Quantum Max Cut on a graph with 7 vertices and 10 edges

On 7 qubits, hᵢⱼ = (1 − SWAPᵢⱼ)/2 projects on a singlet. Bound the top eigenvalue λ of Σ hᵢⱼ over the 10 edges 1–2, 1–7, 2–3, 3–4, 3–5, 3–7, 4–5, 4–7, 5–6, 6–7.

Bounds are rounded outwards (lower ones down, upper ones up). Percentages come from the printed bounds, and the share of λ that the matching achieves is rounded down.

Any state's score bounds λ from below. A maximum cut, {1,3,4,6} | {2,5,7}, misses 3–4, and scores 9/2 as a product state. Singlets on the matching 1–7, 3–4, 5–6 leave 1/4 on the other edges, and score 3 + 7/4 = 4.75.

From above, a star of d edges has Σh ≤ (d+1)/2, so the positive parts of 2⟨h⟩ − 1 form a fractional matching. Its dual, yᵢ + yⱼ ≥ 1 with y = 1/2 on every vertex, gives λ ≤ (10 + 3.5)/2 = 6.75.

Squares of Hermitian operators are nonnegative, and expand by h² = h and {hᵢⱼ, hᵢₖ} = (hᵢⱼ + hᵢₖ − hⱼₖ)/2.
  (3 − 2(h₁₂ + h₂₃))² = 9 − 6(h₁₂ + h₂₃) − 2h₁₃, weight 40
  (7 − 3(h₃₅ + h₄₅) − 5h₅₆)² = 49 − 21(h₃₅ + h₄₅) − 30h₅₆ − 4.5h₃₄ − 7.5(h₃₆ + h₄₆), weight 6
  (4 − 3h₅₆ − 2h₆₇)² = 16 − 12h₅₆ − 9h₆₇ − 3h₅₇, weight 4
  (9 − 5h₁₇ − 3(h₃₇ + h₄₇) − 4h₆₇)² = 81 − 40h₁₇ − 27(h₃₇ + h₄₇) − 34h₆₇ − 7.5(h₁₃ + h₁₄) − 10h₁₆ − 4.5h₃₄ − 6(h₃₆ + h₄₆), weight 6
  (3 − 2(h₃₄ + h₃₅ + h₄₅))² = 9 − 6(h₃₄ + h₃₅ + h₄₅), weight 19
  (3 − 2(h₃₄ + h₃₇ + h₄₇))² = 9 − 6(h₃₄ + h₃₇ + h₄₇), weight 13
The weighted sum is ≥ 0, with constant 40×9 + 6×49 + 4×16 + 6×81 + 19×9 + 13×9 = 1492. Dropping non-edges, each coefficient of −h should reach 240:
  1–2: 40×6 = 240
  1–7: 6×40 = 240
  2–3: 40×6 = 240
  3–4: 2×6×4.5 + 19×6 + 13×6 = 246
  3–5: 6×21 + 19×6 = 240
  3–7: 6×27 + 13×6 = 240
  4–5: 6×21 + 19×6 = 240
  4–7: 6×27 + 13×6 = 240
  5–6: 6×30 + 4×12 = 228, short by 12
  6–7: 4×9 + 6×34 = 240
Since h ≤ 1, λ ≤ (1492 + 12)/240 < 6.2667.

Diagonalization certifies 5.91463 ≤ λ ≤ 5.91464. Measured from the lower end, the stars are 14% off and these squares 6.0%. At level k of a hierarchy, a semidefinite program finds the best sum of squares of degree-k polynomials in Paulis or swaps:
  Pauli level 1 (21 moments): λ ≤ 8.5001, 44% off
  swap level 1 (126 moments): λ ≤ 5.9488, 0.58% off
  Pauli level 2 (126 moments): λ ≤ 5.9222, 0.13% off
  swap level 2 (231 moments, 2 s): λ ≤ 5.91464, <0.001% off

Uncertified ⟨h⟩ at swap level 1 (in brackets, the top eigenstate): 0.74 (0.75) on 1–2, 0.62 (0.61) on 1–7, 0.73 (0.73) on 2–3, 0.17 (0.07) on 3–4, 0.54 (0.55) on 3–5, 0.59 (0.60) on 3–7, 0.63 (0.68) on 4–5, 0.56 (0.59) on 4–7, 0.74 (0.70) on 5–6, 0.62 (0.62) on 6–7. The relaxation puts 7.541 on the 21 pairs within {1…7}, where a total spin ≥ 1/2 allows (7 − 1)(7 + 3)/8 = 7.5. That constraint alone gives 5.9452, closing 11% of the gap.

Total spin 7/2 scores 0. For each lower total spin S, the top eigenvalue, and its bound from swap level 1 with ⟨hS²⟩ = S(S+1)⟨h⟩ imposed:
  S = 5/2, irrep [6,1], dimension 7 − 1 = 6: 2.922; bound 2.923
  S = 3/2, irrep [5,2], dimension 21 − 7 = 14: 4.818; bound 4.859
  S = 1/2, irrep [4,3], dimension 35 − 21 = 14: 5.915; bound 5.939
Only S = 1/2 has a bound reaching λ.

By the printed squares alone, the matching achieves 4.75/6.2667 ≥ 75.7% of λ.